A sum of squares for an Ising–XXZ model on a graph of seven sites and nine bonds

Each site has a spin ½ with Pauli matrices X, Y, Z, and a string is a product of these. Enclose the lowest eigenvalue E₀ of
  (a) H = −3Z₁Z₂ − Z₂Z₃ − 3Z₂Z₄ − 3Z₂Z₅ − Z₃Z₄ − Z₃Z₅ − 3Z₄Z₅ − 3Z₄Z₆ − 3Z₅Z₇ + 3X₅X₇ + 3Y₅Y₇ + 3X₁X₂ + 3Y₁Y₂
  (b) H = Z₁Z₂ + Z₂Z₃ + Z₂Z₄ + Z₂Z₅ + Z₃Z₄ + Z₃Z₅ + Z₄Z₅ + Z₄Z₆ + Z₅Z₇ + X₁X₂ + Y₁Y₂ + X₄X₆ + Y₄Y₆

Bounds are rounded outwards (lower ones down, upper ones up). Percentages come from the rounded numbers as printed.

(a) Giving each term its own lowest eigenvalue, E₀ ≥ −33. The aim is to write the energy as a constant plus squares A†A, whose means cannot be negative. H is unchanged by the site permutation (1 7)(2 5). Average the ground state over the group that this generates, and write ≃ between operators that then have equal means. Then H ≃ −6Z₁Z₂ − 2Z₂Z₃ − 6Z₂Z₄ − 3Z₂Z₅ − Z₃Z₄ − 3Z₄Z₆ + 6X₁X₂ + 6Y₁Y₂. In A†A, two strings with real coefficients leave a cross term only if they commute, and a relative factor i reverses that. Take
  A₁ = Z₄ − Z₅ − iY₅X₇ + iX₅Y₇
    A₁†A₁ = 4 − 2Z₄Z₅ + 2X₅X₇ + 2Y₅Y₇ − 2Z₅Z₇ ≃ 4 − 2Z₂Z₄ + 2X₁X₂ + 2Y₁Y₂ − 2Z₁Z₂
Let W = 3A₁†A₁, and compare it with the energy term by term:
operator | coefficient in W | in H
Z₁Z₂ | 3·(−2) = −6 | −6
Z₂Z₃ | 0 | −2
Z₂Z₄ | 3·(−2) = −6 | −6
Z₂Z₅ | 0 | −3
Z₃Z₄ | 0 | −1
Z₄Z₆ | 0 | −3
X₁X₂ | 3·2 = 6 | 6
Y₁Y₂ | 3·2 = 6 | 6
1 | 3·4 = 12 | 0
So H ≃ W − 12 − 2Z₂Z₃ − 3Z₂Z₅ − Z₃Z₄ − 3Z₄Z₆. As ⟨W⟩ ≥ 0 and no string's mean exceeds 1 in size, E₀ ≥ (−12 − 2 − 3 − 1 − 3) = −21.

For an upper bound, take the uniform mixture with Z₁Z₂ = Z₂Z₃ = Z₂Z₄ = Z₄Z₅ = Z₄Z₆ = Z₅Z₇ = 1. Only products of the fixed strings have nonzero means, so ⟨Z₂Z₅⟩ = ⟨Z₃Z₄⟩ = ⟨Z₃Z₅⟩ = 1, ⟨X₅X₇⟩ = ⟨Y₅Y₇⟩ = ⟨X₁X₂⟩ = ⟨Y₁Y₂⟩ = 0. This gives ⟨H⟩ = −3 − 1 − 3 − 3 − 1 − 1 − 3 − 3 − 3 = −21. The bounds meet, so E₀ = −21.

(b) Term by term, E₀ ≥ −13. H is unchanged by the site permutation (1 6)(2 4). Average the ground state over the group that this generates, and write ≃ between operators that then have equal means. Then H ≃ 2Z₁Z₂ + 2Z₂Z₃ + Z₂Z₄ + 2Z₂Z₅ + Z₃Z₅ + Z₅Z₇ + 2X₁X₂ + 2Y₁Y₂. Take
  A₁ = 6 + 3Z₂Z₃ + 2Z₂Z₄ + 3Z₂Z₅ + 4X₁X₂ + 2Y₁Y₂
    A₁² = 78 + 36Z₂Z₃ + 24Z₂Z₄ + 36Z₂Z₅ + 48X₁X₂ + 24Y₁Y₂ + 12Z₃Z₄ + 18Z₃Z₅ + 12Z₄Z₅ − 16Z₁Z₂ ≃ 78 + 48Z₂Z₃ + 24Z₂Z₄ + 48Z₂Z₅ + 48X₁X₂ + 24Y₁Y₂ + 18Z₃Z₅ − 16Z₁Z₂
Let W = A₁²:
operator | in W | in 24H
Z₁Z₂ | −16 | 48
Z₂Z₃ | 48 | 48
Z₂Z₄ | 24 | 24
Z₂Z₅ | 48 | 48
Z₃Z₅ | 18 | 24
Z₅Z₇ | 0 | 24
X₁X₂ | 48 | 48
Y₁Y₂ | 24 | 48
1 | 78 | 0
So 24H ≃ W − 78 + 64Z₁Z₂ + 6Z₃Z₅ + 24Z₅Z₇ + 24Y₁Y₂. Thus E₀ ≥ (−78 − 64 − 6 − 24 − 24)/24 = −49/6 ≥ −8.1667.

For an upper bound, start from the uniform mixture with X₁X₂ = Y₁Y₂ = Z₃Z₅ = X₄X₆ = Z₄Z₆ = Z₅Z₇ = −1. With c = cos θ and s = sin θ, U = exp(iθG/2) has U†PU = cP + i·sPG if P anticommutes with G. Apply U for
  G = Z₂Y₄X₆, c₁ = 24/25, s₁ = 7/25
Only products of the fixed strings have nonzero means in the starting state, so ⟨Z₁Z₂⟩ = ⟨Z₃Z₅⟩ = ⟨Z₄Z₆⟩ = ⟨Z₅Z₇⟩ = −1, ⟨Z₂Z₃⟩ = ⟨Z₂Z₅⟩ = ⟨Z₃Z₄⟩ = ⟨Z₄Z₅⟩ = 0, ⟨Z₂Z₄⟩ = −s₁ = −7/25, ⟨X₁X₂⟩ = ⟨Y₁Y₂⟩ = ⟨X₄X₆⟩ = ⟨Y₄Y₆⟩ = −c₁ = −24/25. This gives ⟨H⟩ = −1 − 7/25 − 1 − 1 − 1 − 24/25 − 24/25 − 24/25 − 24/25 = −8.12.

Hence −8.1667 ≤ E₀ ≤ −8.12, a gap of 0.58% of the trial energy's depth below the spectrum's mean (at 0). Numerically (uncertified) E₀ ≈ −8.1231, so the lower bound has 93% of the slack.